Certified correlations of a spin-½ Heisenberg strip with five sites, one triangle and one pendant spin per cell

Each cell n ∈ ℤ has spins aₙ, bₙ, cₙ, dₙ and fₙ of length ½ (ħ = 1), and

H = Σₙ [aₙ·bₙ + 0.5 (aₙ·cₙ + cₙ·dₙ + cₙ·aₙ₊₁ + dₙ·fₙ) + bₙ·cₙ].

Bound the mean of O = aₙ·bₙ, averaged over n, in every ground state, and then other correlations.

Bounds, including those on probabilities, are rounded outwards (lower ones down, upper ones up). Widths and probabilities come from the printed bounds.

The spectrum of O runs from −0.75 to 0.25. A matrix-product state of bond dimension χ = 48 has energy at most U = −1.4589 per cell. A ground state of H is a trial state for H + tΣₙO, so if that operator's energy is at least L(t), then t⟨O⟩ ≥ L(t) − U.

For t = 0.5, that operator is the sum of the translates of

K = a₁·b₁ + 0.5 a₂·b₂ + 0.5 a₁·c₁ + b₁·c₁ + 0.5 c₁·d₁ + 0.5 c₁·a₂ + 0.5 d₁·f₁.

The sectors of K begin at −1.7853 for total spin ½, −1.237 for 3/2, −0.594 for 5/2 and 1.125 for 7/2. So ⟨O⟩ ≥ (−1.786 + 1.4589)/0.5 ≥ −0.655.

For t = −0.5, take

K = 0.5 a₁·b₁ + 0.5 a₁·c₁ + b₁·c₁ + 0.5 c₁·d₁ + 0.5 c₁·a₂ + 0.5 d₁·f₁.

The sectors of K begin at −1.296 for total spin 0, −1.216 for 1, −0.768 for 2 and 0.875 for 3. So ⟨O⟩ ≤ (−1.296 + 1.4589)/(−0.5) ≤ −0.325.

Averaged over translations, any state's density matrix on the consecutive sites a₁, b₁, c₁, d₁, f₁, a₂, b₂, c₂, d₂, f₂, a₃ (written a₁…a₃) has equal marginals on its first and last six spins. Minimizing the energy over all such matrices, at round values of t picked with hindsight from the optimization below, gives:

t | L(t) | ⟨O⟩
−1 | −1.298 | ≤ −0.160
−0.5 | −1.269 | ≤ −0.379
−0.2 | −1.3836 | ≤ −0.376
0.2 | −1.5882 | ≥ −0.647
0.5 | −1.769 | ≥ −0.621
1 | −2.099 | ≥ −0.641

With t optimized for each side, and shown rounded, the interval closes as follows. Each row rests on separate certificates, which are not printed. At infinite t, H drops out, which leaves a bound on O alone, such as an end of its spectrum. Widths are fractions of the operator's spectral range.

best cluster tried of each length, by L(0) | L(0) | best t (lower, upper) | ⟨O⟩ | width | time
a₁…a₂ | −1.612 | ∞, −0.632 | −0.75 to −0.356 | 39% | 0.07 s
a₁…b₂ | −1.499 | 0.665, −0.518 | −0.649 to −0.360 | 29% | 0.08 s
f₁…b₃ | −1.497 | 0.63, −0.513 | −0.641 to −0.360 | 28% | 0.09 s
f₁…c₃ | −1.495 | 0.60, −0.504 | −0.633 to −0.361 | 27% | 0.2 s
a₁…f₂ | −1.495 | 0.60, −0.504 | −0.633 to −0.361 | 27% | 0.7 s
a₁…a₃ | −1.480 | 0.437, −0.33 | −0.619 to −0.393 | 23% | 4 s

Without any U, a₁…a₃ allows −0.75 to 0.25; with U = −0.74999 (χ = 1), −0.75 to 0.25; with U = −1.37 (χ = 2), −0.719 to −0.218; with U = −1.446 (χ = 4), −0.644 to −0.358.

The same method bounds other means. The last two columns, from the density matrix that gives L(0) and from the trial state, are uncertified.

operator | spectral range | proved on a₁…a₃ | width | at L(0) | trial state
aₙ·bₙ | 1 | −0.619 to −0.393 | 23% | −0.514 | −0.502
aₙ·cₙ | 1 | 0.109 to 0.242 | 13% | 0.195 | 0.187
bₙ·cₙ | 1 | −0.530 to −0.294 | 24% | −0.417 | −0.417
cₙ·dₙ | 1 | −0.399 to −0.086 | 31% | −0.239 | −0.249
cₙ·aₙ₊₁ | 1 | −0.478 to −0.256 | 22% | −0.375 | −0.345
dₙ·fₙ | 1 | −0.741 to −0.559 | 18% | −0.680 | −0.672
fₙ·aₙ₊₁ | 1 | −0.272 to −0.007 | 27% | −0.136 | −0.128
bₙ·dₙ | 1 | 0.005 to 0.177 | 17% | 0.101 | 0.104
cₙ·fₙ | 1 | 0.076 to 0.230 | 15% | 0.172 | 0.176

These averages over n have consequences, such as the following. The spins aₙ and bₙ are entangled for at least some n, as −0.393 < −0.25, the limit for separable states, and form a singlet with mean probability 64.3 to 86.9%. The term 0.5 aₙ·cₙ has a positive mean energy, at least 0.054. The spins bₙ and cₙ are entangled for at least some n, as −0.294 < −0.25, and form a singlet with mean probability 54.4 to 78.0%. The spins cₙ and aₙ₊₁ are entangled for at least some n, as −0.256 < −0.25, and form a singlet with mean probability 50.6 to 72.8%.